Barta bounds for the 4fφ level of NeN¹⁶⁺ at R = 0.8

An electron in ℝ³ has H = −½Δ − 10/r_A − 7/r_B in atomic units, with A and B fixed 0.8 apart. With ξ = (r_A+r_B)/0.8 and η = (r_B−r_A)/0.8, 4fφ is ρ³e^(3iφ)f(ξ)g(η), in cylindrical ρ and φ, where f has no node and g has no node. We enclose its energy E without any integral.

Bounds are rounded outwards (lower ones down, upper ones up). Gaps come from the printed bounds.

The atomic ψ = ρ³e^(3iφ)exp(−(5/2)r_A) has Hψ/ψ = −25/8 − 7/r_B, which has no floor. With both cusps, ρ³e^(3iφ)exp(−(5/2)r_A − (7/4)r_B) has Hψ/ψ = −149/32 − (35/8)cos θ, where AB subtends θ at the electron, so −289/32 ≤ E ≤ −9/32.

For E = −(25/8)p², 2r_Ar_B(H−E) acts on fg as the sum of
X = −(ξ²−1)∂² − 8ξ∂ + p²(ξ²−1) − 13.6ξ and Y = −(1−η²)∂² + 8η∂ + p²(1−η²) − 2.4η.
X's lowest eigenvalue α and Y's lowest β grow with p and cancel at 4fφ, so α + β ≥ 0 at some p proves E ≥ −(25/8)p². By Barta's inequality they lie within the ranges of Xf/f and Yg/g for positive trial functions.

From below, take p = 1.602, t = (ξ−1)/(ξ+1) in [0,1), and f = (ξ+1)^(0.25) e^(−1.602ξ)h(t). Then Xf/f has the term (3.204×4.25 − 13.6)ξ ≥ 0.017, and the rest is −1.801 − 0.8125t − [t(1−t)²h″ + (4 − 7.908t − 2.5t²)h′]/h. Put h = exp(∫v dt) with v = 0.08. That makes the rest
−2.121 − 0.1863t + 0.2128t² − 0.0064t³,
whose turning and end values are −2.1210 at t = 0, −2.1623 at 0.45 and −2.1009 at 1. Adding the ξ term's 0.017, α ≥ −2.146.
Put g = exp(∫v dη) with v = 0.32 + 0.29η. Then Yg/g = 2.5664 − 2.4η − 2.5664η² − (1−η²)(0.3924 + 0.1856η + 0.0841η²) + 8η(0.32 + 0.29η)
= 2.1740 − 0.0256η + 0.0619η² + 0.1856η³ + 0.0841η⁴,
whose turning and end values are 2.1600 at η = −1, 2.1846 at −0.45, 2.1722 at 0.13 and 2.4800 at 1. So β ≥ 2.160, α + β ≥ 0.014, and E ≥ −(25/8)(1.602)² ≥ −8.021. Here and below, coefficients are shown rounded, but each step and value uses the exact ones.

From above, take p = 1.59, and f = (ξ+1)^(0.27) e^(−1.59ξ)h(t). Then Xf/f has the term (3.18×4.27 − 13.6)ξ ≤ −0.0214, and the rest is −1.9386 − 0.8829t − [t(1−t)²h″ + (4 − 7.82t − 2.54t²)h′]/h. Put h = exp(∫v dt) with v = 0.09. That makes the rest
−2.2986 − 0.1872t + 0.2448t² − 0.0081t³,
whose turning and end values are −2.2986 at t = 0, −2.3349 at 0.39 and −2.2491 at 1. Adding the ξ term's −0.0214, α ≤ −2.270.
Put g = exp(∫v dη) with v = 0.32 + 0.25η. Then Yg/g = 2.5281 − 2.4η − 2.5281η² − (1−η²)(0.3524 + 0.16η + 0.0625η²) + 8η(0.32 + 0.25η)
= 2.1757 − 0.2382η² + 0.16η³ + 0.0625η⁴,
whose turning and end values are 1.8400 at η = −1, 2.1757 at 0, 2.1287 at 0.72 and 2.1600 at 1. So β ≤ 2.176, α + β ≤ −0.094, and E ≤ −(25/8)(1.59)² ≤ −7.900.

At p = 1.602, α's floor −2.146 becomes −2.60 without the coefficient 0.08. At p = 1.602, β's floor 2.160 becomes −0.08 without the coefficient 0.32 and −0.16 without the coefficient 0.29. Without (ξ+1)^(0.25), Xf/f would fall like −0.784ξ and give no bound.

Tuning p and the polynomials in the two exponents, of the listed degrees in t and η, gives these bounds on E. It starts from a fit to the finite-difference results below. The slack is how far the floors lie under α and β at the true p.
degrees | lower | upper | gap/(−E) | slack under α, β | time
0, 0 | −10.7 | −7.3 | 43% | 0.5, 5 | 4 ms
0, 1 | −9.05 | −7.70 | 17% | 0.5, 2 | 30 ms
1, 2 | −7.999 | −7.964 | 0.44% | 0.003, 0.01 | 70 ms
1, 3 | −7.994 | −7.970 | 0.30% | 0.003, 0.001 | 70 ms
2, 4 | −7.99177 | −7.99142 | 0.0044% | 0.0002, 0.0002 | 90 ms
3, 6 | −7.9915864 | −7.9915781 | 0.00010% | 2×10⁻⁶, 3×10⁻⁶ | 0.1 s

Finite differences, uncertified, give E ≈ −7.99158 and α = −β ≈ −2.178. At degree 2, the best Yg/g touches its floor at −1.00 (weight 0.09) and 0.19 (weight 0.91), the weights being the Lagrange multipliers of the search for the highest floor. As a distribution these have ⟨η⟩ = 0.08 and ⟨η²⟩ = 0.12, against the true 0.07 and 0.12.